Lehmann's bounds on two ¹A′ levels of LiH₂³⁺ (isosceles triangle with apex angle 120°, R = 1.25 bohr)

Two electrons move in the continuum around fixed nuclei: Li and H(2) are each a distance R from H(1), at an angle of 120°, where R = 1.25. In atomic units Ĥ = h₁ + h₂ + 1/r₁₂, with h = −∇²/2 − 3/r_Li − 1/r_H(1) − 1/r_H(2). Energies omit the nuclear repulsion, 1/1.25 + 3/1.25 + 3/2.165 ≈ 4.586. The point group is Cs, with Li at (0.66, 0, 0), H(1) at (−0.52, −0.41, 0) and H(2) at (−1.46, 0.41, 0). In the sector ¹A′ (totally symmetric), the levels are E₀ ≤ E₁ ≤ …, with each multiplet counted once. Enclose the lowest few together.

Energy bounds are rounded outwards (lower ones and ρ down, upper ones up), and certified gaps are rounded up. The height above E₀ and its percentage come from the printed bounds.

The states of h below −0.63 are counted by the eigenvalues above 1 of its Birman–Schwinger kernel. Expanding that in 1950 Sturmians, with a bound on the rest, shows that eigenvalue number 30 is at most 0.973, so there are only 29: 19×a′ + 10×a″. Gaussian orbitals |i⟩ approximate those, and 8×a′ + 3×a″ more allow for correlation. Bounds on their residuals prove h ≥ Σ eᵢ|i⟩⟨i| − 0.63(1 − P), where P projects on all 40. These are the main ones used below, with their radius about the centre of charge, their mean inverse distance from each kind of centre (which shows where they sit) and their e:

orbital | √⟨r²⟩ | ⟨1/r_Li⟩ | ⟨1/r_H(1)⟩ | ⟨1/r_H(2)⟩ | e
1a′ | 0.844 | 2.98 | 0.84 | 0.47 | −5.792
2a′ | 1.24 | 0.86 | 1.41 | 0.95 | −3.077
3a′ | 1.56 | 0.79 | 0.78 | 0.63 | −2.266
4a′ | 2.1 | 0.80 | 0.53 | 0.40 | −1.917
5a′ | 2.0 | 0.70 | 0.65 | 0.93 | −1.747
6a′ | 2.2 | 0.56 | 0.61 | 0.54 | −1.424
7a′ | 2.8 | 0.46 | 0.54 | 0.44 | −1.327

Without repulsion a configuration has its bare energy, the sum of its e. A state with an electron outside P is only known to lie above −5.792 − 0.63 = −6.422, a ceiling on every bound from these orbitals. Bazley's projection restores part of the repulsion: by Cauchy–Schwarz, 1/r₁₂ is at least the operator that is (Q r₁₂ Q)⁻¹ on a set Q of configurations and 0 elsewhere, so that replacement lowers every level.

Alone in Q, a configuration is lifted by 1/⟨r₁₂⟩, which is less than its true ⟨1/r₁₂⟩, while the others stay at their bare energies. The lowest few are:

sector | configuration | bare | ⟨r₁₂⟩ | bare + 1/⟨r₁₂⟩ | ⟨1/r₁₂⟩
¹A′ | (1a′)² | −5.792 − 5.792 = −11.584 | 0.7372 | −10.23 | 1.86
¹A′ | 1a′ 2a′ | −5.792 − 3.077 = −8.869 | 1.540 | −8.22 | 0.877
¹A′ | 1a′ 3a′ | −5.792 − 2.266 = −8.058 | 1.577 | −7.42 | 0.831
¹A′ | 1a′ 4a′ | −5.792 − 1.917 = −7.709 | 1.766 | −7.14 | 0.793
¹A′ | 1a′ 5a′ | −5.792 − 1.747 = −7.539 | 2.142 | −7.07 | 0.676
¹A′ | 1a′ 6a′ | −5.792 − 1.424 = −7.216 | 2.276 | −6.78 | 0.566
¹A′ | 1a′ 7a′ | −5.792 − 1.327 = −7.119 | 2.781 | −6.76 | 0.454

That projection supplies a ρ ≤ Eₙ. Take the lowest n Ritz functions ψ of K correlated Gaussians, with upper bounds λ and residuals r = (Ĥ − λ)ψ. If their matrix of (Ĥ − x)(Ĥ − ρ) has k negative eigenvalues, then at least k levels lie between x and ρ, so Eₙ₋ₖ > x. That is Lehmann's bound. Even with half its kinetic energy, h is certified to stay above −11. So with T the electrons' kinetic energy and any s > 0, Ĥ + c ≥ (T + s)/2 for c = 22 + s/2. Dividing the product by Ĥ + c gives a weighted bound, in which (ρ + c)μ takes the place of ‖r‖² when x is near λ, for a certified μ ≥ 2⟨r|(T + s)⁻¹|r⟩. For comparison, "one by one" estimates the gap from applying that to single functions from the top down, each taking as its ρ the better of the result for the level above and Bazley's bound on it.

¹A′ has 27·28/2 (a′⊗a′) + 13·14/2 (a″⊗a″) = 469 configurations. With Q made from the lowest orbitals:

orbitals | size of Q | E₀ ≥ | E₁ ≥ | E₂ ≥
1 | 1 | −10.228 | −8.869 | −8.058
2 | 3 | −10.205 | −8.190 | −8.058
3 | 6 | −10.202 | −8.188 | −7.709
4 | 7 | −10.200 | −8.188 | −7.709
6 | 16 | −10.166 | −8.161 | −7.414
9 | 31 | −10.162 | −8.153 | −7.408
13 | 55 | −10.160 | −8.153 | −7.393
29 | 245 | −10.149 | −8.145 | −7.385
34 | 342 | −10.093 | −8.127 | −7.377
40 | 469 | −10.014 | −8.098 | −7.349

Take n = 2, ρ = −7.349, s = 5 and c = 24.5. In brackets is each Ritz value's gap to its weighted lower bound, with both rounded outwards:

K | λ₀ | λ₁ | seconds
8 | −9.825 (1.645) | −7.946 (2.596) | 0.4
16 | −9.863 (0.173) | −8.025 (1.177) | 0.7
32 | −9.872 (0.044) | −8.051 (0.272) | 1.5
64 | −9.8748 (0.0057) | −8.055 (0.041) | 4.0
128 | −9.87513 (0.00063) | −8.0563 (0.0049) | 12
256 | −9.875168 (0.000069) | −8.05638 (0.00053) | 44

At K = 256, the certified gaps compare with the estimates from the matrix's diagonal alone:

level | ‖r‖²/(ρ − λ) | unweighted gap | μ(ρ + c)/(ρ − λ) | weighted gap | one by one
E₀ | 0.569/2.526168 ≈ 0.23 | 0.23 | 1.01×10⁻⁵·17.151/2.526168 ≈ 6.9×10⁻⁵ | 0.000069 | 9.1×10⁻⁵
E₁ | 0.504/0.70738 ≈ 0.71 | 0.71 | 2.14×10⁻⁵·17.151/0.70738 ≈ 0.00052 | 0.00053 | 0.00052

level | leading configurations (uncertified) | best enclosure | height above E₀
E₀ | (1a′)² 96% | [−9.875237, −9.875168] | —
E₁ | 1a′ 2a′ 91% | [−8.05691, −8.05638] | [1.818258, 1.818857] (±0.016%)